# Completing a square for each off-diagonal term: 6 electrons in 4 orbitals of [O=CH···H···NO]⁻ with H1 1.11 Å from C and 2.35 Å from N

The reacting complex [O=CH···H···NO]⁻, with H1 1.11 Å from C and 2.35 Å from N, in a straight line. It lies in the xy plane. Bond lengths in Å: C–O3 1.19. We keep 6 electrons in 4 localized RHF/6-31G* orbitals, and freeze the other 26. Filled in the mean field: 1 = σ(H1–C), 2 = πz(C–O3), 3 = p(O3). Empty: 4 = πz*(C–O3). Only the repulsion integrals that round to at least 20 millihartree in size are kept, and the mean field of the others is included in h.

H = Σ h_pq E_pq + ½ Σ (pq|rs) (E_pq E_rs − δ_qr E_ps), where E_pq = a†_p↑ a_q↑ + a†_p↓ a_q↓. It is defined by these rounded integrals, in units of 5 millihartree, with h_pq = h_qp and (pq|rs) = (qp|rs) = (rs|pq). Any others are zero.
h11 = −524, h22 = −571, h33 = −579, h44 = −480, h13 = −20, h24 = 49
(11|11) = 143, (11|22) = 72, (11|33) = 62, (11|44) = 91, (22|22) = 118, (22|33) = 118, (22|44) = 105, (33|33) = 151, (33|44) = 98, (44|44) = 112
(14|14) = 7, (23|23) = 5, (24|24) = 31
(11|24) = 19, (22|24) = −20, (33|13) = 4, (33|24) = −32
(12|14) = 4

Proved bounds are rounded outwards, the gaps between them come from the printed numbers, and a number after “at most” is rounded up. Means, estimates and other approximate numbers below are rounded one at a time, so a list of them can miss its exact total in the last digit, and one that shows as zero may just be small. The bounds and gains that are used to compare choices come from unrounded coefficients, so a proof with rounded ones can differ from them. Choices that are combined are tuned again together, so their gains do not simply add.

The aim is to bound the lowest energy E with three up and three down electrons from below, by using the Cauchy–Schwarz inequality to trade every term that moves electrons for terms that only count them.

## A trial state

H is small enough to diagonalize numerically, so we use the ground state and its energy to choose a short trial state, allowing up to nine configurations and 30 determinants in all. For an upper bound, mix these configurations, where |2↑2↓⟩ means a†_1↑ a†_1↓ a†_2↑ a†_3↑ a†_3↓ a†_4↓ acting on the vacuum, and so on:
φ1 = |2220⟩
φ2 = |2022⟩
φ3 = |2↑2↓⟩ − |2↓2↑⟩
φ4 = |0222⟩
The determinant |2220⟩ has the energy −2·524 − 2·571 − 2·579 + 143 + 118 + 151 + 4·72 + 4·62 + 4·118 − 2·5 = −1938. By the Slater–Condon rules, the lower triangle of ⟨φi|H + 1938|φj⟩ is
φ1: 0
φ2: 31, 168
φ3: −2, 38, 210
φ4: 7, 0, −8, 271
Take ψ = 50 φ1 − 9 φ2 + 2 φ3 − φ4. Then ⟨ψ|H + 1938|ψ⟩ = −15617 and ⟨ψ|ψ⟩ = 2590, so E ≤ −1938 − 15617/2590 ≤ −1944.02.

## The terms to pay for

Write a1 = a_1↑ and b1 = a_1↓, x1 = a1†a1 and y1 = b1†b1 for their occupations, x1′ = 1 − x1, and so on. Let D be the part of H that is diagonal in these occupations. The ground state can be taken even or odd under reversing all spins. Then a term and its mirror image have the same mean, so we add their coefficients, and we average over each determinant and its mirror image. Measured from −1938, D has the values
|2220⟩ 0, |22↑↓⟩ 45, |2↑2↓⟩ 74, |↑22↓⟩ 99, |↑2↓2⟩ 129, |2↑↓2⟩ 146, |2202⟩ 157, |↑↓22⟩ 161, |2022⟩ 168, |0222⟩ 271

The amplitude of a single hop can depend on the other occupations. Wherever the hop can act, we can rewrite it by using x + x′ = 1 and the fixed numbers of electrons: the x′ add up to 1 and the y′ add up to 1. We choose the form whose pieces will be cheapest, which usually means factors that are rarely 1 in ψ:
a3†a1: −40 + 8 y3 becomes −32 y1′ − 32 y1 − 8 y3′
a4†a2: 98 + 30 x1 + 38 y1 − 40 y2 − 64 x3 − 64 y3 becomes −40 y1′ + 38 y2′ + 62 y3′ − 2 y4′

The rest of H is then Σ t (X + X†), with these terms.

| term | X | t | 2t ⟨X⟩ in ψ |
| --- | --- | --- | --- |
| 1 | a1†b4†b1a2 | 8 | 0.00 |
| 2 | a1†b4†b1a4 | 7 | 0.00 |
| 3 | a2†b4†b1a1 | 8 | 0.01 |
| 4 | a2†b3†b2a3 | 5 | 0.00 |
| 5 | a2†b4†b2a4 | 31 | 0.10 |
| 6 | a3†b3†b2a2 | 5 | 0.00 |
| 7 | a4†b4†b1a1 | 7 | −0.27 |
| 8 | a4†b4†b2a2 | 31 | −10.77 |
| 9 | y1a3†a1 | −32 | 0.00 |
| 10 | y1′a3†a1 | −32 | 0.00 |
| 11 | y3′a3†a1 | −8 | 0.00 |
| 12 | y1′a4†a2 | −40 | 0.00 |
| 13 | y2′a4†a2 | 38 | −0.53 |
| 14 | y3′a4†a2 | 62 | 0.00 |
| 15 | y4′a4†a2 | −2 | −0.15 |

## Choosing how to factor each term

If X = ±A†B, and α and β are positive with αβ ≥ t², then
α A†A + β B†B + t (X + X†) = (αA ± tB)†(αA ± tB)/α + (β − t²/α) B†B ≥ 0.
So the term can be traded for −α A†A − β B†B, which is diagonal. In a state where these two have the means p and q, the best ratio is α/β = q/p, and the trade costs 2|t| √(pq). We want the factoring with the smallest pq, among those with at most two fermion operators in each factor. To estimate p and q, use ψ, adding 0.001 to the probability of every determinant, without normalizing again, so that none is free.

Term 8, a4†b4†b2a2:
(b4a4)†(b2a2): ⟨x4y4⟩ ≈ 0.04066 and ⟨x2y2⟩ ≈ 0.97464, which costs about 12.34
−(b2†a4)†(b4†a2): ⟨x4y2′⟩ ≈ 0.03427 and ⟨x2y4′⟩ ≈ 0.96825, which costs about 11.29
(a2†a4)†(b4†b2): ⟨x2′x4⟩ ≈ 0.0368 and ⟨y2y4′⟩ ≈ 0.9708, which costs about 11.72
(b2†b4)†(a4†a2): ⟨y2′y4⟩ ≈ 0.0368 and ⟨x2x4′⟩ ≈ 0.9708, which costs about 11.72
−(a2†b4)†(a4†b2): ⟨x2′y4⟩ ≈ 0.03427 and ⟨x4′y2⟩ ≈ 0.96825, which costs about 11.29
(a2†b2†)†(a4†b4†): ⟨x2′y2′⟩ ≈ 0.0323 and ⟨x4′y4′⟩ ≈ 0.9663, which costs about 10.95
Take (a2†b2†)†(a4†b4†).

Term 13, y2′a4†a2:
(b2†a4)†(b2†a2): ⟨x4y2′⟩ ≈ 0.03427 and ⟨x2y2′⟩ ≈ 0.00454, which costs about 0.95
−(a2†b2†)†(a4†b2†): ⟨x2′y2′⟩ ≈ 0.03227 and ⟨x4′y2′⟩ ≈ 0.00254, which costs about 0.69
(y2′)†(a4†a2): ⟨y2′⟩ ≈ 0.03682 and ⟨x2x4′⟩ ≈ 0.97080, which costs about 14.37
(a2†a4)†(y2′): ⟨x2′x4⟩ ≈ 0.0368 and ⟨y2′⟩ ≈ 0.0368, which costs about 2.80
Take −(a2†b2†)†(a4†b2†).

Term 14, y3′a4†a2:
(b3†a4)†(b3†a2): ⟨x4y3′⟩ ≈ 0.003 and ⟨x2y3′⟩ ≈ 0.003, which costs about 0.37
−(a2†b3†)†(a4†b3†): ⟨x2′y3′⟩ ≈ 0.001 and ⟨x4′y3′⟩ ≈ 0.001, which costs about 0.12
(y3′)†(a4†a2): ⟨y3′⟩ ≈ 0.004 and ⟨x2x4′⟩ ≈ 0.971, which costs about 7.73
(a2†a4)†(y3′): ⟨x2′x4⟩ ≈ 0.0368 and ⟨y3′⟩ ≈ 0.0040, which costs about 1.50
Take −(a2†b3†)†(a4†b3†).

Term 15, y4′a4†a2:
(b4†a4)†(b4†a2): ⟨x4y4′⟩ ≈ 0.00454 and ⟨x2y4′⟩ ≈ 0.96825, which costs about 0.27
−(a2†b4†)†(a4†b4†): ⟨x2′y4′⟩ ≈ 0.0025 and ⟨x4′y4′⟩ ≈ 0.9663, which costs about 0.20
(y4′)†(a4†a2): ⟨y4′⟩ ≈ 0.971 and ⟨x2x4′⟩ ≈ 0.971, which costs about 3.88
(a2†a4)†(y4′): ⟨x2′x4⟩ ≈ 0.037 and ⟨y4′⟩ ≈ 0.971, which costs about 0.76
Take −(a2†b4†)†(a4†b4†).

## Balancing the squares

Factor the other terms by the same rule. The bound will be the lowest value of what is left of D, so no determinant may be lowered too far. Each proof is tuned with a small margin for rounding and a slight preference for small α and β, which can lower its bound a little. With the ratios that suit ψ, |2↑2↓⟩ would be left at about −47.1. Shifting the ratios numerically, to make the lowest value as high as possible, gives these.

| term | t | X | α A†A | β B†B | slack in ψ |
| --- | --- | --- | --- | --- | --- |
| 1 | 8 | (a2†b1†)†(a1†b4†) | 8 x2′y1′ | 8 x1′y4′ | 0.00 |
| 2 | 7 | (a4†b1†)†(a1†b4†) | 7 x4′y1′ | 7 x1′y4′ | 0.00 |
| 3 | 8 | (a1†b1†)†(a2†b4†) | 27.1 x1′y1′ | 2.37 x2′y4′ | 0.03 |
| 4 | 5 | (a3†b2†)†(a2†b3†) | 5 x3′y2′ | 5 x2′y3′ | 0.00 |
| 5 | 31 | (a4†b2†)†(a2†b4†) | 31 x4′y2′ | 31 x2′y4′ | 0.19 |
| 6 | 5 | (a2†b2†)†(a3†b3†) | 0.26 x2′y2′ | 97 x3′y3′ | 0.01 |
| 7 | 7 | (a1†b1†)†(a4†b4†) | 238 x1′y1′ | 0.21 x4′y4′ | 0.02 |
| 8 | 31 | (a2†b2†)†(a4†b4†) | 154 x2′y2′ | 6.25 x4′y4′ | 0.08 |
| 9 | −32 | −(a1†b1)†(a3†b1) | 32 x1′y1 | 32 x3′y1 | 0.00 |
| 10 | −32 | −(a1†b1†)†(a3†b1†) | 11.23 x1′y1′ | 91.2 x3′y1′ | 0.00 |
| 11 | −8 | −(a1†b3†)†(a3†b3†) | 8 x1′y3′ | 8 x3′y3′ | 0.00 |
| 12 | −40 | −(a2†b1†)†(a4†b1†) | 40 x2′y1′ | 40 x4′y1′ | 0.00 |
| 13 | 38 | −(a2†b2†)†(a4†b2†) | 18.93 x2′y2′ | 76.3 x4′y2′ | 0.18 |
| 14 | 62 | −(a2†b3†)†(a4†b3†) | 62 x2′y3′ | 62 x4′y3′ | 0.00 |
| 15 | −2 | −(a2†b4†)†(a4†b4†) | 20 x2′y4′ | 0.2 x4′y4′ | 0.07 |

What is left of D is
|2220⟩ −6.66, |22↑↓⟩ −2, |2↑2↓⟩ −6.335, |↑22↓⟩ 52, |↑2↓2⟩ 63.4, |2↑↓2⟩ 94, |2202⟩ 20, |↑↓22⟩ 121, |2022⟩ −5.19, |0222⟩ −5.33
Its lowest value gives E ≥ −1938 − 6.66 = −1944.66. That is at most 0.64 below the upper bound. The slacks in the table account for 0.58, and determinants that are left above the lowest for 0.05. Rounding accounts for the remaining 0.01.

## Looking for better squares

No ratios can do much better with these squares, because they can't rule out a mixture of determinants with about these probabilities, each including its mirror image, in which the terms lower the energy by as much as the squares allow:
|2220⟩ 0.943, |2↑2↓⟩ 0.018, |↑2↓2⟩ 0.000037, |2202⟩ 0.000049, |2022⟩ 0.037, |0222⟩ 0.00077
These are rounded, and any under 0.000001 are left out, so they may not add up to exactly 1.

A new square can help only if it rules that mixture out.
- Another factoring can help only if its pq is smaller for the mixture.
- Putting 1 = a†a + aa† between A† and B, for any spin orbital, gives factors with one more fermion operator, which lower fewer determinants.
- A square of two products lets its term lower the energy, whatever its sign in ψ. If the term doesn't really lower the energy, add a third product that cancels the other two on ψ. Its cross terms change other terms' coefficients.

For each term, we scan all the other factorings, and all the ways to insert 1 just once in its present factoring, to find which cost least for the mixture. We also scan the terms' factors for a third product that cancels well. The candidates are the most promising few of each kind, judged by their costs and by the terms' signs in ψ.

With the best unrounded ratios, the squares so far give about −1944.58. Here are the candidates that the scan picks, with costs from the unrounded probabilities, and each with the rise from that when all the ratios are balanced again (computed, not proved).
1. Square a1†b1† + a2†b4† − 1.5 a4†b2† for term 3. That term's full cost for the mixture is 0.04, and it contributes 0.01 in ψ. Rise: 0.00.
2. Factor some of term 5 as −(b2†a2)†(b4†a4). Its cost for the mixture goes from 0.57 to 0.57. Rise: 0.00.
3. Square a4†b2† + a2†b4† − 0.44 a2†b2† for term 5. That term's full cost for the mixture is 0.57, and it contributes 0.10 in ψ. Rise: 0.50.
4. Factor some of term 8 as −(b2†a4)†(b4†a2). Its cost for the mixture goes from 11.66 to 11.66. Rise: 0.00.
5. Insert y2 + y2′ in term 9, for −(a1†b2b1)†(a3†b2b1) − (a1†b2†b1)†(a3†b2†b1). Its cost for the mixture goes from 0.00 to 0.00. Rise: 0.00.
6. Square a2†b2† − a4†b2† + 0.14 a4†b4† for term 13. That term's full cost for the mixture is 1.41, and it contributes −0.53 in ψ. Rise: 0.00.
We add them in turn, largest rise first, and keep up to four that each gain more than 0.03 plus 6% of the gap to the upper bound, both alone and on top of those already kept. If together they close less than 15% of that gap, we keep none.
Take candidate 3, for a bound of about −1944.08.

We scan again, and try five candidates, but none raises the bound by as much as 0.01 (computed, not proved).

## The improved proof

With |A|² = A†A, subtract
43.2|a4†b2† + a2†b4† − 0.44 a2†b2†|², which takes 43.2 x4′y2′ + 43.2 x2′y4′ + 8.36352 x2′y2′ from D
That leaves t = −12.2 for term 5 and t = −0.016 for term 13.

| term | t | X | α A†A | β B†B | slack in ψ |
| --- | --- | --- | --- | --- | --- |
| 1 | 8 | (a2†b1†)†(a1†b4†) | 8 x2′y1′ | 8 x1′y4′ | 0.00 |
| 2 | 7 | (a4†b1†)†(a1†b4†) | 7 x4′y1′ | 7 x1′y4′ | 0.00 |
| 3 | 8 | (a1†b1†)†(a2†b4†) | 13 x1′y1′ | 4.93 x2′y4′ | 0.02 |
| 4 | 5 | (a3†b2†)†(a2†b3†) | 5 x3′y2′ | 5 x2′y3′ | 0.00 |
| 5 | −12.2 | (a4†b2†)†(a2†b4†) | 12.2 x4′y2′ | 12.2 x2′y4′ | 0.00 |
| 6 | 5 | (a2†b2†)†(a3†b3†) | 0.28 x2′y2′ | 92 x3′y3′ | 0.01 |
| 7 | 7 | (a1†b1†)†(a4†b4†) | 251 x1′y1′ | 0.2 x4′y4′ | 0.02 |
| 8 | 31 | (a2†b2†)†(a4†b4†) | 164 x2′y2′ | 5.86 x4′y4′ | 0.01 |
| 9 | −32 | −(a1†b1)†(a3†b1) | 32 x1′y1 | 32 x3′y1 | 0.00 |
| 10 | −32 | −(a1†b1†)†(a3†b1†) | 11.73 x1′y1′ | 87.3 x3′y1′ | 0.00 |
| 11 | −8 | −(a1†b3†)†(a3†b3†) | 8 x1′y3′ | 8 x3′y3′ | 0.00 |
| 12 | −40 | −(a2†b1†)†(a4†b1†) | 40 x2′y1′ | 40 x4′y1′ | 0.00 |
| 13 | −0.016 | −(a2†b2†)†(a4†b2†) | 0.01 x2′y2′ | 0.06 x4′y2′ | 0.00 |
| 14 | 62 | −(a2†b3†)†(a4†b3†) | 62 x2′y3′ | 62 x4′y3′ | 0.00 |
| 15 | −2 | −(a2†b4†)†(a4†b4†) | 44 x2′y4′ | 0.1 x4′y4′ | 0.01 |

What is left of D is
|2220⟩ −6.16, |22↑↓⟩ −2, |2↑2↓⟩ −5.895, |↑22↓⟩ 52, |↑2↓2⟩ 65.35, |2↑↓2⟩ 94, |2202⟩ 25, |↑↓22⟩ 121, |2022⟩ −4.65352, |0222⟩ −4.73
Its lowest value gives E ≥ −1938 − 6.16 = −1944.16. That is at most 0.14 below the upper bound. The slacks in the table account for 0.07, the squares of three products for 0.00, and determinants that are left above the lowest for 0.05. Rounding accounts for the remaining 0.02.

## Result

So −1944.16 ≤ E ≤ −1944.02 is proved for this Hamiltonian. The window is 0.14 wide (about 0.70 millihartree), against the 6.02 by which the upper bound lies below the lowest determinant. Diagonalizing in floating point gives E ≈ −1944.05, which isn't part of the proof.

# The same method for one C–O π bond and two lone pairs of [O=CH···H···NO]⁻ with H1 2.39 Å from C and 1.07 Å from N

The reacting complex [O=CH···H···NO]⁻, with H1 2.39 Å from C and 1.07 Å from N, in a straight line. It lies in the xy plane. Bond lengths in Å: C–O3 1.19. We keep 6 electrons in 4 localized RHF/6-31G* orbitals, and freeze the other 26. Filled in the mean field: 1 = sp(C), 2 = πz(C–O3), 3 = p(O3). Empty: 4 = πz*(C–O3). Only the repulsion integrals that round to at least 20 millihartree in size are kept, and the mean field of the others is included in h.

H = Σ h_pq E_pq + ½ Σ (pq|rs) (E_pq E_rs − δ_qr E_ps), where E_pq = a†_p↑ a_q↑ + a†_p↓ a_q↓. It is defined by these rounded integrals, in units of 5 millihartree, with h_pq = h_qp and (pq|rs) = (qp|rs) = (rs|pq). Any others are zero.
h11 = −425, h22 = −550, h33 = −556, h44 = −444, h13 = −20, h24 = 51
(11|11) = 122, (11|22) = 71, (11|33) = 63, (11|44) = 94, (22|22) = 121, (22|33) = 119, (22|44) = 102, (33|33) = 149, (33|44) = 95, (44|44) = 112
(14|14) = 11, (23|23) = 6, (24|24) = 28
(11|24) = 18, (22|24) = −21, (33|24) = −30
(12|14) = 5

The aim is to bound the lowest energy E with three up and three down electrons from below, by using the Cauchy–Schwarz inequality to trade every term that moves electrons for terms that only count them.

## A trial state

H is small enough to diagonalize numerically, so we use the ground state and its energy to choose a short trial state, allowing up to nine configurations and 30 determinants in all. For an upper bound, mix these configurations, where |2↑2↓⟩ means a†_1↑ a†_1↓ a†_2↑ a†_3↑ a†_3↓ a†_4↓ acting on the vacuum, and so on:
φ1 = |2220⟩
φ2 = |2022⟩
φ3 = |0222⟩
φ4 = |2↑2↓⟩ − |2↓2↑⟩
The determinant |2220⟩ has the energy −2·425 − 2·550 − 2·556 + 122 + 121 + 149 + 4·71 + 4·63 + 4·119 − 2·6 = −1670. By the Slater–Condon rules, the lower triangle of ⟨φi|H + 1670|φj⟩ is
φ1: 0
φ2: 28, 189
φ3: 11, 0, 148
φ4: 2, 44, −10, 216
Take ψ = 100 φ1 − 15 φ2 − 7 φ3 + 2 φ4. Then ⟨ψ|H + 1670|ψ⟩ = −50319 and ⟨ψ|ψ⟩ = 10282, so E ≤ −1670 − 50319/10282 ≤ −1674.89.

## The terms to pay for

The ground state can be taken even or odd under reversing all spins. Then a term and its mirror image have the same mean, so we add their coefficients, and we average over each determinant and its mirror image. Measured from −1670, D has the values
|2220⟩ 0, |↑22↓⟩ 51, |22↑↓⟩ 53, |2↑2↓⟩ 80, |↑2↓2⟩ 90, |↑↓22⟩ 118, |0222⟩ 148, |2↑↓2⟩ 167, |2202⟩ 177, |2022⟩ 189

The amplitude of a single hop can depend on the other occupations. Wherever the hop can act, we can rewrite it by using x + x′ = 1 and the fixed numbers of electrons: the x′ add up to 1 and the y′ add up to 1. We choose the form whose pieces will be cheapest, which usually means factors that are rarely 1 in ψ:
a3†a1: −40 becomes −40 y1′ − 40 y1
a4†a2: 102 + 26 x1 + 36 y1 − 42 y2 − 60 x3 − 60 y3 becomes −34 y1′ + 44 y2′ + 62 y3′ + 2 y4′

The rest of H is then Σ t (X + X†), with these terms.

| term | X | t | 2t ⟨X⟩ in ψ |
| --- | --- | --- | --- |
| 1 | a1†b4†b1a2 | 10 | 0.00 |
| 2 | a1†b4†b1a4 | 11 | 0.00 |
| 3 | a2†b4†b1a1 | 10 | 0.03 |
| 4 | a2†b3†b2a3 | 6 | 0.00 |
| 5 | a2†b4†b2a4 | 28 | 0.02 |
| 6 | a3†b3†b2a2 | 6 | 0.00 |
| 7 | a4†b4†b1a1 | 11 | −1.50 |
| 8 | a4†b4†b2a2 | 28 | −8.17 |
| 9 | y1a3†a1 | −40 | 0.00 |
| 10 | y1′a3†a1 | −40 | 0.00 |
| 11 | y1′a4†a2 | −34 | 0.00 |
| 12 | y2′a4†a2 | 44 | −0.26 |
| 13 | y3′a4†a2 | 62 | 0.00 |
| 14 | y4′a4†a2 | 2 | 0.08 |

## Choosing how to factor each term

Term 3, a2†b4†b1a1:
(b4a2)†(b1a1): ⟨x2y4⟩ ≈ 0.01415 and ⟨x1y1⟩ ≈ 1.00423, which costs about 2.38
−(b1†a2)†(b4†a1): ⟨x2y1′⟩ ≈ 0.00777 and ⟨x1y4′⟩ ≈ 0.97596, which costs about 1.74
(a1†a2)†(b4†b1): ⟨x1′x2⟩ ≈ 0.0088 and ⟨y1y4′⟩ ≈ 0.9770, which costs about 1.85
(b1†b4)†(a2†a1): ⟨y1′y4⟩ ≈ 0.0088 and ⟨x1x2′⟩ ≈ 0.0263, which costs about 0.30
−(a1†b4)†(a2†b1): ⟨x1′y4⟩ ≈ 0.008 and ⟨x2′y1⟩ ≈ 0.025, which costs about 0.28
(a1†b1†)†(a2†b4†): ⟨x1′y1′⟩ ≈ 0.0058 and ⟨x2′y4′⟩ ≈ 0.0014, which costs about 0.06
Take (a1†b1†)†(a2†b4†).

Term 8, a4†b4†b2a2:
(b4a4)†(b2a2): ⟨x4y4⟩ ≈ 0.03565 and ⟨x2y2⟩ ≈ 0.98634, which costs about 10.50
−(b2†a4)†(b4†a2): ⟨x4y2′⟩ ≈ 0.0249 and ⟨x2y4′⟩ ≈ 0.9756, which costs about 8.73
(a2†a4)†(b4†b2): ⟨x2′x4⟩ ≈ 0.02627 and ⟨y2y4′⟩ ≈ 0.97696, which costs about 8.97
(b2†b4)†(a4†a2): ⟨y2′y4⟩ ≈ 0.02627 and ⟨x2x4′⟩ ≈ 0.97696, which costs about 8.97
−(a2†b4)†(a4†b2): ⟨x2′y4⟩ ≈ 0.0249 and ⟨x4′y2⟩ ≈ 0.9756, which costs about 8.73
(a2†b2†)†(a4†b4†): ⟨x2′y2′⟩ ≈ 0.0229 and ⟨x4′y4′⟩ ≈ 0.9736, which costs about 8.36
Take (a2†b2†)†(a4†b4†).

Term 12, y2′a4†a2:
(b2†a4)†(b2†a2): ⟨x4y2′⟩ ≈ 0.0249 and ⟨x2y2′⟩ ≈ 0.0034, which costs about 0.81
−(a2†b2†)†(a4†b2†): ⟨x2′y2′⟩ ≈ 0.0229 and ⟨x4′y2′⟩ ≈ 0.0014, which costs about 0.50
(y2′)†(a4†a2): ⟨y2′⟩ ≈ 0.02627 and ⟨x2x4′⟩ ≈ 0.97696, which costs about 14.10
(a2†a4)†(y2′): ⟨x2′x4⟩ ≈ 0.0263 and ⟨y2′⟩ ≈ 0.0263, which costs about 2.31
Take −(a2†b2†)†(a4†b2†).

Term 13, y3′a4†a2:
(b3†a4)†(b3†a2): ⟨x4y3′⟩ ≈ 0.003 and ⟨x2y3′⟩ ≈ 0.003, which costs about 0.37
−(a2†b3†)†(a4†b3†): ⟨x2′y3′⟩ ≈ 0.001 and ⟨x4′y3′⟩ ≈ 0.001, which costs about 0.12
(y3′)†(a4†a2): ⟨y3′⟩ ≈ 0.004 and ⟨x2x4′⟩ ≈ 0.977, which costs about 7.75
(a2†a4)†(y3′): ⟨x2′x4⟩ ≈ 0.0263 and ⟨y3′⟩ ≈ 0.0040, which costs about 1.27
Take −(a2†b3†)†(a4†b3†).

## Balancing the squares

Factor the other terms by the same rule. With the ratios that suit ψ, |2↑2↓⟩ would be left at about −74.0. Shifting the ratios numerically, to make the lowest value as high as possible, gives these.

| term | t | X | α A†A | β B†B | slack in ψ |
| --- | --- | --- | --- | --- | --- |
| 1 | 10 | (a2†b1†)†(a1†b4†) | 10 x2′y1′ | 10 x1′y4′ | 0.00 |
| 2 | 11 | (a4†b1†)†(a1†b4†) | 11 x4′y1′ | 11 x1′y4′ | 0.00 |
| 3 | 10 | (a1†b1†)†(a2†b4†) | 10.5 x1′y1′ | 9.53 x2′y4′ | 0.08 |
| 4 | 6 | (a3†b2†)†(a2†b3†) | 6 x3′y2′ | 6 x2′y3′ | 0.00 |
| 5 | 28 | (a4†b2†)†(a2†b4†) | 28 x4′y2′ | 28 x2′y4′ | 0.04 |
| 6 | 6 | (a2†b2†)†(a3†b3†) | 0.38 x2′y2′ | 96 x3′y3′ | 0.01 |
| 7 | 11 | (a1†b1†)†(a4†b4†) | 133 x1′y1′ | 0.91 x4′y4′ | 0.02 |
| 8 | 28 | (a2†b2†)†(a4†b4†) | 170 x2′y2′ | 4.62 x4′y4′ | 0.04 |
| 9 | −40 | −(a1†b1)†(a3†b1) | 24.58 x1′y1 | 65.1 x3′y1 | 0.00 |
| 10 | −40 | −(a1†b1†)†(a3†b1†) | 9.64 x1′y1′ | 166 x3′y1′ | 0.05 |
| 11 | −34 | −(a2†b1†)†(a4†b1†) | 34 x2′y1′ | 34 x4′y1′ | 0.00 |
| 12 | 44 | −(a2†b2†)†(a4†b2†) | 23.44 x2′y2′ | 82.6 x4′y2′ | 0.29 |
| 13 | 62 | −(a2†b3†)†(a4†b3†) | 73.9 x2′y3′ | 52.02 x4′y3′ | 0.00 |
| 14 | 2 | −(a2†b4†)†(a4†b4†) | 22 x2′y4′ | 0.19 x4′y4′ | 0.27 |

What is left of D is
|2220⟩ −5.72, |↑22↓⟩ 5.71, |22↑↓⟩ −5.56, |2↑2↓⟩ −5.065, |↑2↓2⟩ −5.29, |↑↓22⟩ 83.71, |0222⟩ −5.14, |2↑↓2⟩ 91.5, |2202⟩ 15.9, |2022⟩ −4.82
Its lowest value gives E ≥ −1670 − 5.72 = −1675.72. That is at most 0.83 below the upper bound. The slacks in the table account for 0.80, and determinants that are left above the lowest for 0.02. Rounding accounts for the remaining 0.01.

## Looking for better squares

No ratios can do much better with these squares, because they can't rule out a mixture of determinants with about these probabilities, each including its mirror image, in which the terms lower the energy by as much as the squares allow:
|2220⟩ 0.953, |2↑2↓⟩ 0.014, |↑2↓2⟩ 0.00070, |0222⟩ 0.0064, |2202⟩ 0.000087, |2022⟩ 0.026
These are rounded, and any under 0.000001 are left out, so they may not add up to exactly 1.

With the best unrounded ratios, the squares so far give about −1675.66. Here are the candidates that the scan picks, with costs from the unrounded probabilities, and each with the rise from that when all the ratios are balanced again (computed, not proved).
1. Square a1†b1† + a2†b4† + 0.09 a4†b4† for term 3. That term's full cost for the mixture is 0.14, and it contributes 0.03 in ψ. Rise: 0.00.
2. Factor some of term 5 as −(b2†a2)†(b4†a4). Its cost for the mixture goes from 0.40 to 0.40. Rise: 0.00.
3. Square a4†b2† + a2†b4† − 0.57 a1†b1† for term 5. That term's full cost for the mixture is 0.40, and it contributes 0.02 in ψ. Rise: 0.00.
4. Factor some of term 8 as −(b2†a4)†(b4†a2). Its cost for the mixture goes from 8.74 to 8.74. Rise: 0.00.
5. Insert y2 + y2′ in term 9, for −(a1†b2b1)†(a3†b2b1) − (a1†b2†b1)†(a3†b2†b1). Its cost for the mixture goes from 0.01 to 0.01. Rise: 0.00.
6. Square a2†b2† − a4†b2† + 0.13 a4†b4† for term 12. That term's full cost for the mixture is 1.19, and it contributes −0.26 in ψ. Rise: 0.51.
Take candidate 6, for a bound of about −1675.15.

What can't be ruled out now is a mixture of determinants with about these probabilities, each including its mirror image, in which the terms lower the energy by as much as the squares allow:
|2220⟩ 0.965, |2↑2↓⟩ 0.0054, |↑2↓2⟩ 0.00068, |0222⟩ 0.0062, |2202⟩ 0.000082, |2022⟩ 0.023
These are rounded, and any under 0.000001 are left out, so they may not add up to exactly 1.

With the best unrounded ratios, the squares so far give about −1675.15. Here are the candidates that the scan picks, with costs from the unrounded probabilities, and each with the rise from that when all the ratios are balanced again (computed, not proved).
1. Square a1†b1† + a2†b4† + 0.09 a4†b4† for term 3. That term's full cost for the mixture is 0.08, and it contributes 0.03 in ψ. Rise: 0.12.
2. Factor some of term 5 as −(b2†a2)†(b4†a4). Its cost for the mixture goes from 0.15 to 0.15. Rise: 0.00.
3. Square a4†b2† + a2†b4† − 0.57 a1†b1† for term 5. That term's full cost for the mixture is 0.15, and it contributes 0.02 in ψ. Rise: 0.00.
4. Factor some of term 8 as −(b2†a4)†(b4†a2). Its cost for the mixture goes from 8.33 to 8.33. Rise: 0.00.
5. Insert y2 + y2′ in term 9, for −(a1†b2b1)†(a3†b2b1) − (a1†b2†b1)†(a3†b2†b1). Its cost for the mixture goes from 0.01 to 0.01. Rise: 0.00.
Take candidate 1, for a bound of about −1675.03.

We allow only two rounds, so we stop here.

## The improved proof

With |A|² = A†A, subtract
22.3|a2†b2† − a4†b2† + 0.13 a4†b4†|², which takes 22.3 x2′y2′ + 22.3 x4′y2′ + 0.37687 x4′y4′ from D
10|a1†b1† + a2†b4† + 0.09 a4†b4†|², which takes 10 x1′y1′ + 10 x2′y4′ + 0.081 x4′y4′ from D
That leaves t = 0 for term 3, t = 10.1 for term 7, t = 25.101 for term 8, t = 21.7 for term 12 and t = 0.001 for term 14.

| term | t | X | α A†A | β B†B | slack in ψ |
| --- | --- | --- | --- | --- | --- |
| 1 | 10 | (a2†b1†)†(a1†b4†) | 10 x2′y1′ | 10 x1′y4′ | 0.00 |
| 2 | 11 | (a4†b1†)†(a1†b4†) | 11 x4′y1′ | 11 x1′y4′ | 0.00 |
| 4 | 6 | (a3†b2†)†(a2†b3†) | 6 x3′y2′ | 6 x2′y3′ | 0.00 |
| 5 | 28 | (a4†b2†)†(a2†b4†) | 28 x4′y2′ | 28 x2′y4′ | 0.04 |
| 6 | 6 | (a2†b2†)†(a3†b3†) | 0.41 x2′y2′ | 89 x3′y3′ | 0.01 |
| 7 | 10.1 | (a1†b1†)†(a4†b4†) | 132 x1′y1′ | 0.78 x4′y4′ | 0.01 |
| 8 | 25.101 | (a2†b2†)†(a4†b4†) | 164 x2′y2′ | 3.85 x4′y4′ | 0.01 |
| 9 | −40 | −(a1†b1)†(a3†b1) | 25.56 x1′y1 | 62.6 x3′y1 | 0.00 |
| 10 | −40 | −(a1†b1†)†(a3†b1†) | 9.82 x1′y1′ | 163 x3′y1′ | 0.05 |
| 11 | −34 | −(a2†b1†)†(a4†b1†) | 34 x2′y1′ | 34 x4′y1′ | 0.00 |
| 12 | 21.7 | −(a2†b2†)†(a4†b2†) | 5.8 x2′y2′ | 81.2 x4′y2′ | 0.03 |
| 13 | 62 | −(a2†b3†)†(a4†b3†) | 72.3 x2′y3′ | 53.17 x4′y3′ | 0.00 |
| 14 | 0.001 | −(a2†b4†)†(a4†b4†) | 0.02 x2′y4′ | 0.01 x4′y4′ | 0.01 |

What is left of D is
|2220⟩ −5.09787, |↑22↓⟩ 5.22, |22↑↓⟩ −4.885, |2↑2↓⟩ −4.76, |↑2↓2⟩ −4.28, |↑↓22⟩ 83.22, |0222⟩ −3.82, |2↑↓2⟩ 93.55, |2202⟩ 25.4, |2022⟩ −3.51
Its lowest value gives E ≥ −1670 − 5.09787 = −1675.09787. That is at most 0.21 below the upper bound. The slacks in the table account for 0.16, the squares of three products for 0.00, and determinants that are left above the lowest for 0.04. Rounding accounts for the remaining 0.01.

## Result

So, rounding outwards, −1675.10 ≤ E ≤ −1674.89 is proved for this Hamiltonian. The window is 0.21 wide (about 1.1 millihartree), against the 4.89 by which the upper bound lies below the lowest determinant. Diagonalizing in floating point gives E ≈ −1674.94, which isn't part of the proof.